Whole electrons as constraints: PO₂⁻ as the P–O1 bond stretches, (6e, 5o)

The model geometry is C2v, with these bond lengths in Å: each P–O 1.52. Angle: O1–P–O2 118°. From there P–O1 is set to r = 1.52, 3, 3.8 and 4.9 Å, the pieces moving rigidly. At each point H is the Coulomb Hamiltonian of 6 electrons in the 5 active orbitals of a ¹A′ CASSCF/def2-SVP solution, with 13 inner orbitals (12 a′, 1 a″) kept full. This finite model is defined by its integrals in double precision, and its lower bounds say nothing about the continuum.

The active orbitals are rotated to diagonalize their Löwdin population on one side of the bond, A (O1), assigned to A if that exceeds ½, and made natural within each side. At 4.9 Å, A has orbitals 1 and 2 of these (Cs labels):
1 (a′): O1 2p
2 (a″): O1 2pπ
3 (a″): π(P–O2); O2 2p 79%, P 3p 20%
4 (a″): π*(P–O2); P 3p 78%, O2 2p 19%
5 (a′): in-plane π*(P–O2); P 3p 78%, O2 2p 19%

E(r) is H's lowest singlet eigenvalue, in millihartree (mEh) from −490.331 hartree, and the stretching energy is E(4.9 Å) − E(1.52 Å). Do the density-matrix lower bounds share out fractions of an electron, and what does it buy to forbid that?

Energy bounds are rounded outwards (lower ones down, upper ones up). The gaps and percentages that follow come from the printed numbers.

⟨H⟩ is linear in the one- and two-electron density matrices (the moments), so its minimum under conditions that every state obeys is a lower bound, here certified in interval arithmetic. The minimizing moments are called the optimum. With annihilators a, occupations n = a†a and their total N, ⟨B†B⟩ ≥ 0 for any linear combination B of monomials aa (D), a†a† (Q) or a†a (G). For aaa (T1) or a†aa (T2), the three-electron terms cancel in ⟨B†B + BB†⟩ ≥ 0. The moments are spin-invariant, and obey the sum rules ⟨X(N − 6)⟩ = ⟨XS_z⟩ = 0 for X = 1 or a†a.

A count K, meaning a sum of occupations with integer coefficients, has integer eigenvalues, so ⟨(K − j)(K − j − 1)⟩ ≥ 0 for every whole j. This cut is linear in the moments. It says that if ⟨K⟩ has the fractional part f, then K's variance is at least f(1 − f), where G only asks for 0.

Full CI gives a numerically exact trial state Ψ, and a stretching energy of 226.118 mEh. Each lower bound below is followed by its gap to the trial energy, as a share of that. N_A counts the active electrons on A, and is listed by its mean and variance (rounded and uncertified). A ! marks a variance that no state could have.
r | E ≤ | N_A in Ψ | E ≥ by DQG | its N_A | E ≥ by DQG+T1+T2 | its N_A
1.52 Å | 0.465 | 2.611, 0.588 | −0.891 (0.60%) | 2.610, 0.579 | 0.346 (0.053%) | 2.611, 0.587
3 Å | 204.38 | 2.251, 0.196 | 184.3 (8.9%) | 2.354, 0.107 ! | 192.14 (5.4%) | 2.335, 0.112 !
3.8 Å | 223.387 | 2.025, 0.025 | 197.4 (11%) | 2.267, 0.012 ! | 199.2 (11%) | 2.264, 0.010 !
4.9 Å | 226.583 | 2.000, 0.000 | 195.8 (14%) | 2.274, 0.000 ! | 196.6 (13%) | 2.272, 0.000 !
So at 4.9 Å, DQG and DQG+T1+T2 share the charge between the sides as no state or mixture of states could.

At 4.9 Å, Ψ has the leading weights |11211⟩ 0.9996, |21210⟩ 0.0004 (digits are occupations), and the mean occupations 1.00, 1.00, 2.00, 1.00, 1.00. The DQG optimum has 1.13, 1.14, 1.99, 0.86, 0.88. A search over coefficients 0 and ±1 now adds, one at a time, cuts that are violated by over 0.001 (n with no arrow counts both spins). Each line describes the optimum under the cuts above it, only the first few are shown, and a sum marked ≈ was taken before rounding.

From DQG, where E ≥ 195.8:
K = N_A = n₁ + n₂ has the mean 1.134 + 1.140 ≈ 2.274 and, from its terms' variances and covariances, the variance 0.116 + 0.120 + 2(−0.118) ≈ 0.000, below 0.274×0.726 = 0.199 (in Ψ, 2.000 and 0.000). Imposing ⟨(K − 2)(K − 3)⟩ ≥ 0 gives E ≥ 226.565, with 99.9% of the gap closed.

From DQG+T1+T2, where E ≥ 196.6:
K = N_A = n₁ + n₂ has the mean 2.272 and the variance 0.000, below 0.272×0.728 = 0.198 (in Ψ, 2.000 and 0.000). Imposing ⟨(K − 2)(K − 3)⟩ ≥ 0 gives E ≥ 226.579, with 99.99% of the gap closed.

At 3 Å, the orbitals are 1 [O1 2p, a′], 2 [O1 2pπ, a″], 3 [π(P–O2), a″], 4 [π*(P–O2), a″] and 5 [in-plane π*(P–O2), a′], with the first 2 on A. Ψ has the leading weights |11211⟩ 0.739, |21210⟩ 0.238, |12201⟩ 0.013, |01212⟩ 0.0027, and the mean occupations 1.24, 1.01, 2.00, 0.99, 0.76. The DQG optimum has 1.27, 1.09, 2.00, 0.92, 0.73.

From DQG, where E ≥ 184.3:
K = N_A = n₁ + n₂ has the mean 1.269 + 1.085 ≈ 2.354 and, from its terms' variances and covariances, the variance 0.202 + 0.083 + 2(−0.089) ≈ 0.107, below 0.354×0.646 = 0.229 (in Ψ, 2.251 and 0.196). Imposing ⟨(K − 2)(K − 3)⟩ ≥ 0 gives E ≥ 197.81, with 67% of the gap closed.

From DQG+T1+T2, where E ≥ 192.14:
K = N_A = n₁ + n₂ has the mean 2.335 and the variance 0.112, below 0.335×0.665 = 0.223 (in Ψ, 2.251 and 0.196). Imposing ⟨(K − 2)(K − 3)⟩ ≥ 0 gives E ≥ 201.51, with 77% of the gap closed.

The lower bounds after a few rounds of such cuts, with the share of each gap that the cut for N_A alone closes, and that all of them close (– if the search found none violated by over 0.001, or there was no gap):
r | DQG and cuts | N_A alone | all cuts | DQG+T1+T2 and cuts | N_A alone | all cuts
1.52 Å | −0.891 (0.60%) | – | – | 0.346 (0.053%) | – | –
3 Å | 197.81 (2.9%) | 67% (E ≥ 197.81) | 67% | 201.51 (1.3%) | 77% (E ≥ 201.51) | 77%
3.8 Å | 222.255 (0.50%) | 96% (E ≥ 222.255) | 96% | 223.069 (0.14%) | 99% (E ≥ 223.069) | 99%
4.9 Å | 226.565 (0.0080%) | 99.9% (E ≥ 226.565) | 99.9% | 226.579 (0.0018%) | 99.99% (E ≥ 226.579) | 99.99%

At 4.9 Å, DQG with cuts (0.2 s, the whole search included) is tighter than DQG+T1+T2 without (0.3 s). In this orbital space the stretching energy is at least 195.8 − 0.465 = 195.335 mEh by DQG, and at least 226.579 − 0.465 = 226.114 by DQG+T1+T2 and cuts.